Adsorbed layer on the square lattice, with V₁, V₂, V₃ and W

The infinite square lattice consists of the integer points (x, y), with metric R² = x² + y². Each site has an occupation n = 0 or 1, and H = Σ V nᵢnⱼ + Σ W nᵢnⱼnₖ, counting each pair once, with couplings labelled by symmetry class. The particles model adatoms on the hollow sites of an fcc(100) face, ignoring any lower symmetry of the substrate. W acts on every image of the straight row (0,0), (1,0), (2,0) (2 per site).

class | R² | example | pairs per site
1 | 1 | (0,0) to (1,0) | 2
2 | 2 | (0,0) to (1,1) | 2
3 | 4 | (0,0) to (2,0) | 2

Bound the least energy per site E₀ at each coverage θ from 0 to 1, for (V₁, V₂, V₃, W) = (8, 6, −4, 3), (12, 1, 2, −1), (4, 2, 2, 1), (5, 3, 1, −1) and (12, 6, 5, −1).

With spatial averages θ = ⟨n⟩, P = ⟨nᵢnⱼ⟩ and T = ⟨nᵢnⱼnₖ⟩, the energy per site is E = 2V₁P₁ + 2V₂P₂ + 2V₃P₃ + 2WT. An inequality that holds in every state of a small cluster can be averaged over all the cluster's symmetry images. That makes it a linear constraint on these moments in any configuration, periodic or not. Below, a, b, c, … are the values on a cluster's sites, in order, and brackets give the classes of their pairs. Coexisting domains of two structures attain the chord between their points (θ, E). Kanamori's method proves a chord to be E₀ by writing E minus the chord as a sum of nonnegative terms.

For (8, 6, −4, 3), E = 16P₁ + 12P₂ − 8P₃ + 6T. A search of periodic cells suggests these structures, with moments (θ, P₁, P₂, P₃, T):
I: the empty lattice; (0, 0, 0, 0, 0); E = 0
II: particles only at (0,0), with periods (2,0), (0,2) (4-site 2×2 cell); (1/4, 0, 0, 1/4, 0); E = −2
III: particles only where y ≡ 0 mod 2 (2-site cell); (1/2, 1/4, 0, 1/2, 1/4); E = 3/2
IV: vacancies only at (0,0), with periods (2,0), (0,2) (4-site 2×2 cell); (3/4, 1/2, 1/2, 3/4, 1/2); E = 11
V: the full lattice; (1, 1, 1, 1, 1); E = 26

On the pair a (0,0), b (2,0) [in class 3], L₁ = ⟨b(1−a)⟩ = θ − P₃ ≥ 0.
Chord I–II is exact, as E + 8θ = 8L₁ + 16P₁ + 12P₂ + 6T ≥ 0.
On the straight row a (0,0), b (1,0), c (2,0) [ab, bc in class 1; ac in 3; abc in T], ⟨a(1−b)(1−c) + c(1−a)(1−b)⟩ = 2θ − 2P₁ − 2P₃ + 2T, so L₂ = θ − P₁ − P₃ + T ≥ 0.
On the square a (0,0), b (1,0), c (0,1), d (1,1) [ab, ac, bd, cd in 1; ad, bc in 2], the integer N = a+b+c+d has ⟨N⟩ = 4θ and ⟨N²⟩ = 4θ + 8P₁ + 4P₂, so (N−1)(N−2) ≥ 0 gives L₃ = 1 − 4θ + 4P₁ + 2P₂ ≥ 0.
Chord II–III is exact, as E − (14θ − 11/2) = 2L₁ + 6L₂ + (11/2)L₃ + P₂ ≥ 0.
On (0,0), (1,1) [in class 2], L₄ = ⟨(1−a)(1−b)⟩ = 1 − 2θ + P₂ ≥ 0.
On the sites of L₃, N = a+b+c+d has ⟨N⟩ = 4θ and ⟨N²⟩ = 4θ + 8P₁ + 4P₂, so (N−2)(N−3) ≥ 0 gives L₅ = 3 − 8θ + 4P₁ + 2P₂ ≥ 0.
Chord III–IV is exact, as E − (38θ − 35/2) = 2L₁ + 6L₂ + L₄ + (11/2)L₅ ≥ 0.
On (0,0), (1,0) [in class 1], L₆ = ⟨(1−a)(1−b)⟩ = 1 − 2θ + P₁ ≥ 0.
Chord IV–V is exact, as E − (60θ − 34) = 2L₁ + 6L₂ + 12L₄ + 22L₆ ≥ 0.

So at chemical potential μ the ground state has θ = 1/4 for −8 < μ < 14, θ = 1/2 for 14 < μ < 38 and θ = 3/4 for 38 < μ < 60. A linear program at fixed θ also bounds E₀, starting from the range that the one-site moment leaves each term alone (Fréchet's inequalities). The table gives its bound at the θ of II, III and IV as larger clusters are admitted, and the worst gap there, relative to the 17/4 by which III beats a random arrangement with the same θ, which has E = 23/4.

θ | 1/4 | 1/2 | 3/4 | gap
each term alone (Fréchet) | −2 | −4 | 19/2 | 129%
plus L on ≤ 3 sites | −2 | −4 | 11 | 129%
plus L on ≤ 4 sites | −2 | 3/2 | 11 | 0

For (12, 1, 2, −1), E = 24P₁ + 2P₂ + 4P₃ − 2T. The candidates are:
I: θ = 0, E = 0
VI: particles only where 2x − y ≡ 0 mod 5 (5-site √5×√5 cell); (1/5, 0, 0, 0, 0); E = 0
VII: particles only where x − y ≡ 0 mod 3 (3-site cell); (1/3, 0, 1/6, 0, 0); E = 1/3
VIII: particles only where x + y ≡ 0 mod 2 (2-site √2×√2 cell); (1/2, 0, 1/2, 1/2, 0); E = 3
IX: vacancies only where x − y ≡ 0 mod 3 (3-site cell); (2/3, 1/3, 1/2, 1/3, 0); E = 31/3
X: vacancies only where 2x − y ≡ 0 mod 5 (5-site √5×√5 cell); (4/5, 3/5, 3/5, 3/5, 2/5); E = 86/5
V: θ = 1, E = 28

On (0,0), (1,0), (2,0) [ac in class 3; abc in T], L₇ = ⟨ac(1−b)⟩ = P₃ − T ≥ 0.
Chord I–VI is exact, as E = 2L₇ + 24P₁ + 2P₂ + 2P₃ ≥ 0.
On the centred square a (0,−1), b (−1,0), c (0,0), d (1,0), e (0,1) [ac, bc, cd, ce in 1; ab, ad, be, de in 2; ae, bd in 3], N = a+b+c+d+e has ⟨N⟩ = 5θ and ⟨N²⟩ = 5θ + 8P₁ + 8P₂ + 4P₃, so (N−1)(N−2) ≥ 0 gives L₈ = 1 − 5θ + 4P₁ + 4P₂ + 2P₃ ≥ 0.
Chord VI–VII is exact, as E − ((5/2)θ − 1/2) = 2L₇ + (1/2)L₈ + 22P₁ + P₃ ≥ 0.
On the sites of L₂, L₉ = ⟨(1−a)(1−b)(1−c)⟩ = 1 − 3θ + 2P₁ + P₃ − T ≥ 0.
Chord VII–VIII is exact, as E − (16θ − 5) = L₃ + 4L₉ + 12P₁ + 2T ≥ 0.
Chord VIII–IX is exact, as E − (44θ − 19) = L₅ + 12L₆ + 4L₉ + 2T ≥ 0.
On the sites of L₁, L₁₀ = ⟨(1−a)(1−b)⟩ = 1 − 2θ + P₃ ≥ 0.
On the sites of L₈, N = a+b+c+d+e has ⟨N⟩ = 5θ and ⟨N²⟩ = 5θ + 8P₁ + 8P₂ + 4P₃, so (N−3)(N−4) ≥ 0 gives L₁₁ = 6 − 15θ + 4P₁ + 4P₂ + 2P₃ ≥ 0.
Chord IX–X is exact, as E − ((103/2)θ − 24) = 18L₆ + 2L₉ + L₁₀ + (1/2)L₁₁ ≥ 0.
Chord X–V is exact, as E − (54θ − 26) = 2L₄ + 20L₆ + 2L₉ + 2L₁₀ ≥ 0.
So θ = 1/5 for 0 < μ < 5/2, θ = 1/3 for 5/2 < μ < 16, θ = 1/2 for 16 < μ < 44, θ = 2/3 for 44 < μ < 103/2 and θ = 4/5 for 103/2 < μ < 54. At θ = 1/2 the linear program's bound, with Fréchet's inequalities always kept, drops from 3 to 1 without L₉. No other single L matters there.

For (4, 2, 2, 1), E = 8P₁ + 4P₂ + 4P₃ + 2T. The candidates are:
I: θ = 0, E = 0
VI: θ = 1/5, E = 0
VII: θ = 1/3, E = 2/3
XI: particles only where 6x − y ≡ 0, 1, 4, 5, 8, 11 mod 14 (14-site cell); (3/7, 1/7, 5/28, 0, 0); E = 13/7
XII: vacancies only where 6x − y ≡ 0, 1, 4, 5, 8, 11 mod 14 (14-site cell); (4/7, 2/7, 9/28, 1/7, 0); E = 29/7
IX: θ = 2/3, E = 6
X: θ = 4/5, E = 52/5
V: θ = 1, E = 18

Chord I–VI is exact, as E = 8P₁ + 4P₂ + 4P₃ + 2T ≥ 0.
Chord VI–VII is exact, as E − (5θ − 1) = L₈ + 4P₁ + 2P₃ + 2T ≥ 0.
On a (0,0), b (1,0), c (2,0), d (0,1), e (1,1), f (2,1), g (1,2), add these lines, whose means follow the arrows:
  g − 2(a + b + c + d + e + f) → −11θ
  ab + ad + bc + be + cf + de + ef → 7P₁
  ae + bd + bf + ce → 4P₂
  2ac + df → 3P₃
  af + cd − (ag + cg) → 0, in a further class 4, with R² = 5
Over 2⁷ states the least sum is −3, so L₁₂ = 3 − 11θ + 7P₁ + 4P₂ + 3P₃ ≥ 0.
Chord VII–XI is exact, as E − ((25/2)θ − 7/2) = (1/2)L₉ + L₁₂ + (1/2)P₃ + (5/2)T ≥ 0.
On the sites of L₈, N = a+b+c+d+e has ⟨N⟩ = 5θ and ⟨N²⟩ = 5θ + 8P₁ + 8P₂ + 4P₃, so (N−2)(N−3) ≥ 0 gives L₁₃ = 3 − 10θ + 4P₁ + 4P₂ + 2P₃ ≥ 0.
Chord XI–XII is exact, as E − (16θ − 5) = 2L₉ + L₁₃ + 4T ≥ 0.
On the sites of L₁₂, add:
  g − 3(a + b + c + d + e + f) → −17θ
  ab + ad + bc + be + cf + de + ef → 7P₁
  ae + bd + bf + ce → 4P₂
  2ac + df → 3P₃
  af + cd − (ag + cg) → 0, in class 4
Over 2⁷ states the least sum is −6, so L₁₄ = 6 − 17θ + 7P₁ + 4P₂ + 3P₃ ≥ 0.
Chord XII–IX is exact, as E − ((39/2)θ − 7) = (1/2)L₉ + (1/2)L₁₀ + L₁₄ + (5/2)T ≥ 0.
Chord IX–X is exact, as E − (33θ − 16) = 2L₂ + 6L₆ + 4L₁₀ + L₁₁ ≥ 0.
Chord X–V is exact, as E − (38θ − 20) = 2L₂ + 4L₄ + 10L₆ + 6L₁₀ ≥ 0.
So θ = 1/5 for 0 < μ < 5, θ = 1/3 for 5 < μ < 25/2, θ = 3/7 for 25/2 < μ < 16, θ = 4/7 for 16 < μ < 39/2, θ = 2/3 for 39/2 < μ < 33 and θ = 4/5 for 33 < μ < 38.

For (5, 3, 1, −1), E = 10P₁ + 6P₂ + 2P₃ − 2T. The candidates are:
I: θ = 0, E = 0
VI: θ = 1/5, E = 0
XIII: particles only where 2x + y ≡ 0 mod 4 (4-site cell); (1/4, 0, 0, 1/8, 0); E = 1/4
VII: θ = 1/3, E = 1
III: θ = 1/2, E = 3
XIV: vacancies only where 3x + y ≡ 0, 1 mod 6 (6-site cell); (2/3, 5/12, 1/3, 1/2, 1/3); E = 13/2
XV: vacancies only where 2x + y ≡ 0 mod 4 (4-site cell); (3/4, 1/2, 1/2, 5/8, 3/8); E = 17/2
V: θ = 1, E = 16

Chord I–VI is exact, as E = 2L₇ + 10P₁ + 6P₂ ≥ 0.
On (0,0), (1,0), (2,0) [ab, bc in class 1; abc in T], ⟨ab(1−c) + bc(1−a)⟩ = 2P₁ − 2T, so L₁₅ = P₁ − T ≥ 0.
Chord VI–XIII is exact, as E − (5θ − 1) = L₈ + 2L₁₅ + 4P₁ + 2P₂ ≥ 0.
Chord XIII–VII is exact, as E − (9θ − 2) = L₃ + L₈ + 2L₁₅ ≥ 0.
On a (−1,0), b (0,0), c (1,0), d (0,1) [ab, bc, bd in 1; ad, cd in 2; ac in 3; abc in T], L₁₆ = ⟨acd + abd + bcd(1−a) + (1−a)(1−b)(1−c)(1−d)⟩ = 1 − 4θ + 3P₁ + 2P₂ + P₃ − T ≥ 0.
Chord VII–III is exact, as E − (12θ − 3) = L₃ + 2L₁₆ ≥ 0.
On a (0,−1), b (1,−1), c (−1,0), d (0,0), e (1,0), f (2,0), g (0,1), k (1,1), add:
  −2(c + f) − 3(a + b + d + e + g + k) → −22θ
  2de + ab + ad + be + dg + ek + gk → 8P₁
  ac + ae + bd + bf + cg + dk + eg + fk → 8P₂
  ag + bk + ce + df → 4P₃
  −(adg + bek + cde + def) → −4T
Over 2⁸ states the least sum is −8, so L₁₇ = 4 − 11θ + 4P₁ + 4P₂ + 2P₃ − 2T ≥ 0.
On a (0,0), b (1,0), c (2,0), d (0,1), e (1,1), f (2,1), g (0,2), k (1,2), l (2,2), add:
  −2(a + c + g + l) − 4(b + d + f + k) − 7e → −31θ
  2(be + de + ef + ek) + ab + ad + bc + cf + dg + fl + gk + kl → 16P₁
  ae + bd + bf + ce + dk + eg + el + fk → 8P₂
  bk + df → 2P₃
  −(bek + def) → −2T
Over 2⁹ states the least sum is −11, so L₁₈ = 11 − 31θ + 16P₁ + 8P₂ + 2P₃ − 2T ≥ 0.
Chord III–XIV is exact, as E − (21θ − 15/2) = (1/2)L₁₇ + (1/2)L₁₈ ≥ 0.
Chord XIV–XV is exact, as E − (24θ − 19/2) = 3L₄ + (3/2)L₅ + 2L₉ ≥ 0.
Chord XV–V is exact, as E − (30θ − 14) = 6L₄ + 6L₆ + 2L₉ ≥ 0.
So θ = 1/5 for 0 < μ < 5, θ = 1/4 for 5 < μ < 9, θ = 1/3 for 9 < μ < 12, θ = 1/2 for 12 < μ < 21, θ = 2/3 for 21 < μ < 24 and θ = 3/4 for 24 < μ < 30.

For (12, 6, 5, −1), E = 24P₁ + 12P₂ + 10P₃ − 2T. The candidates are:
I: θ = 0, E = 0
VI: θ = 1/5, E = 0
VII: θ = 1/3, E = 2
XI: θ = 3/7, E = 39/7
XVI: particles only where 2x + y ≡ 0, 1 mod 4 (4-site cell); (1/2, 1/8, 1/4, 1/4, 0); E = 17/2
XVII: vacancies only where 2x − y ≡ 0, 1 mod 5 (5-site √5×√5 cell); (3/5, 3/10, 3/10, 3/10, 1/10); E = 68/5
IX: θ = 2/3, E = 52/3
X: θ = 4/5, E = 134/5
V: θ = 1, E = 44

Chord I–VI is exact, as E = 2L₇ + 24P₁ + 12P₂ + 8P₃ ≥ 0.
Chord VI–VII is exact, as E − (15θ − 3) = 2L₇ + 3L₈ + 12P₁ + 2P₃ ≥ 0.
On the sites of L₁₈, add:
  −2(a + c + g + l) − 3(b + d + f + k) − 5e → −25θ
  2(be + de + ef + ek) + ab + ad + bc + cf + dg + fl + gk + kl → 16P₁
  ae + bd + bf + ce + dk + eg + el + fk → 8P₂
  ac + ag + bk + cl + df + gl → 6P₃
  −(abc + adg + bek + cfl + def + gkl) → −6T
Over 2⁹ states the least sum is −7, so L₁₉ = 7 − 25θ + 16P₁ + 8P₂ + 6P₃ − 6T ≥ 0.
Chord VII–XI is exact, as E − ((75/2)θ − 21/2) = L₉ + 2L₁₂ + (1/2)L₁₉ + 2T ≥ 0.
Chord XI–XVI is exact, as E − (41θ − 12) = 2L₉ + L₁₃ + L₁₉ + 6T ≥ 0.
On the sites of L₁₈, add:
  −(a + c + g + l) − 2(b + d + f + k) − 5e → −17θ
  be + de + ef + ek → 4P₁
  ae + bd + bf + ce + dk + eg + el + fk → 8P₂
  abc + adg + bek + cfl + def + gkl → 6T
Over 2⁹ states the least sum is −6, so L₂₀ = 6 − 17θ + 4P₁ + 8P₂ + 6T ≥ 0.
Chord XVI–XVII is exact, as E − (51θ − 17) = 8L₉ + L₁₃ + L₂₀ ≥ 0.
Chord XVII–IX is exact, as E − (56θ − 20) = 8L₉ + L₁₁ + L₂₀ ≥ 0.
Chord IX–X is exact, as E − (71θ − 30) = 8L₆ + 2L₉ + 2L₁₀ + 3L₁₁ ≥ 0.
Chord X–V is exact, as E − (86θ − 42) = 12L₄ + 20L₆ + 2L₉ + 8L₁₀ ≥ 0.
So θ = 1/5 for 0 < μ < 15, θ = 1/3 for 15 < μ < 75/2, θ = 3/7 for 75/2 < μ < 41, θ = 1/2 for 41 < μ < 51, θ = 3/5 for 51 < μ < 56, θ = 2/3 for 56 < μ < 71 and θ = 4/5 for 71 < μ < 86.

The searches whose results were kept took 1 s.